Two atoms in a one-dimensional trap with a point barrier

Atoms A and B of masses 2 and 1 move on a continuous line, each in a harmonic trap with ħ = ω = 1, at whose centre sits a fixed point barrier C. Pairs repel by gδ(x − x′), with g(AB) = 0.5, g(AC) = 2 and g(BC) = 5. E is the second level of odd parity.

Bounds are rounded outwards (lower ones down, upper ones up). Gaps come from the printed numbers.

In mass-scaled coordinates this is a plane oscillator, where a pair of reduced mass μ makes a δ line of strength γ = g√μ: 0.5√(2/3) = 0.40825 for AB, 2√2 = 2.8284 for AC and 5√1 = 5.0000 for BC. Each ordering fills a wedge of angle φ, with cos²φ = (2/3) × 2/2² = 1/3 (54.736°) for BAC, cos²φ = (2/3) × 1/1² = 2/3 (35.264°) for ABC and φ = 90° for ACB. Free levels are 2, 2, 4, 4, 4, 4, 6, 6, …, and hard cores on all three pairs give 1 + 180°/54.736° in BAC, so 2 ≤ E ≤ 4.289.

In the free states with (1, 0) and (0, 1) quanta along and across AB, √π V = 0.40825 × [[1, 0], [0, 0]] + 2.8284 × [[1/3, 0.4714], [0.4714, 2/3]] + 5.0000 × [[2/3, −0.4714], [−0.4714, 1/3]] ≈ [[4.684, −1.024], [−1.024, 3.552]], with eigenvalues 2.948 and 5.288, so first order estimates 2 + 5.288/√π = 4.983, beyond even the hard-core value.

Weinstein weakens each line by letting it act on only n Hermite modes. With G their free resolvent, each negative eigenvalue of 1/γ + G(ε) is a level lifted above ε. Take ε = 2.98 and the mode x exp(−x²/2), which leaves 1.48 for the motion across. On one line G = Γ(−0.49)/2Γ(0.01) = −0.01784. Between lines whose directions differ by θ, √π G = Σⱼ C(2j, j) 4⁻ʲ cos²ʲ⁻¹θ (cos²θ − 2j sin²θ)/(2j + 2 − ε):
AB and AC, θ = 54.736°: √(1/3) × [−1/0.98 − (1/2)/1.02 − (7/24)/3.02 − (55/432)/5.02 − (175/3456)/7.02 + …], so the whole series gives G = −0.53513
AB and BC, θ = 35.264°: √(2/3) × [−1/0.98 − (1/6)/3.02 − (5/27)/5.02 − (35/216)/7.02 + …], so G = −0.54103
AC and BC, θ = 180° − 90.000°: G = 0 at a right angle.
On AB, AC and BC, 1/γ + G = [[2.44949 − 0.01784, −0.53513, −0.54103], [−0.53513, 0.35355 − 0.01784, 0], [−0.54103, 0, 0.20000 − 0.01784]], with eigenvalues −0.0023, 0.280 and 2.67. Of two free levels under 2.98, one can stay, so E ≥ 2.98. At 3.03, [[2.476, −0.528, −0.519], [−0.528, 0.380, 0], [−0.519, 0, 0.226]] lifts zero of two, too few.

Rayleigh–Ritz with polynomials in each wedge's polar coordinates gives upper bounds. Gaps are relative to the shift from 2, about 1.01.
n | trial functions | lower | upper | gap | time
1 | 6 | 2.98 | 3.32 | 34% | 0.12 s
2 | 18 | 3.0064 | 3.0105 | 0.41% | 0.14 s
4 | 60 | 3.00810 | 3.00831 | 0.021% | 0.18 s
8 | 126 | 3.008278 | 3.008307 | 0.0029% | 0.28 s
16 | 270 | 3.0083020 | 3.0083064 | 0.00044% | 0.57 s
32 | 432 | 3.00830563 | 3.00830637 | 7.3×10⁻⁵% | 2.0 s
So 3.00830563 ≤ E ≤ 3.00830637. Eight modes give 2.796 without AB (whose trial ⟨V⟩ is 0.206), 2.940 without AC (whose trial ⟨V⟩ is 0.076) and 2.803 without BC (whose trial ⟨V⟩ is 0.128).

The same methods enclose the other low levels of this symmetry.
level | free | bounds (lower at n = 8) | all cores hard
lowest | 2 | [2.714330, 2.714332] | 1 + 180°/90.000° ≈ 3.000 in ACB
third | 4 | [4.617163, 4.617169] | 3 + 180°/90.000° ≈ 5.000 in ACB
fourth | 4 | [4.690605, 4.690606] | 1 + 360°/90.000° ≈ 5.000 in ACB
fifth | 4 | [4.776339, 4.776352] | 1 + 180°/35.264° ≈ 6.104 in ABC
sixth | 4 | [4.962156, 4.962248] | 3 + 180°/54.736° ≈ 6.289 in BAC

Scaling all couplings:
g(AB), g(AC), g(BC) | lower at n = 16 | upper
0.05, 0.2, 0.5 | 2.2508250 | 2.2508251
0.25, 1, 2.5 | 2.7412744 | 2.7412760
1, 4, 10 | 3.3124520 | 3.3124602
5, 20, 50 | 3.9869929 | 3.9870000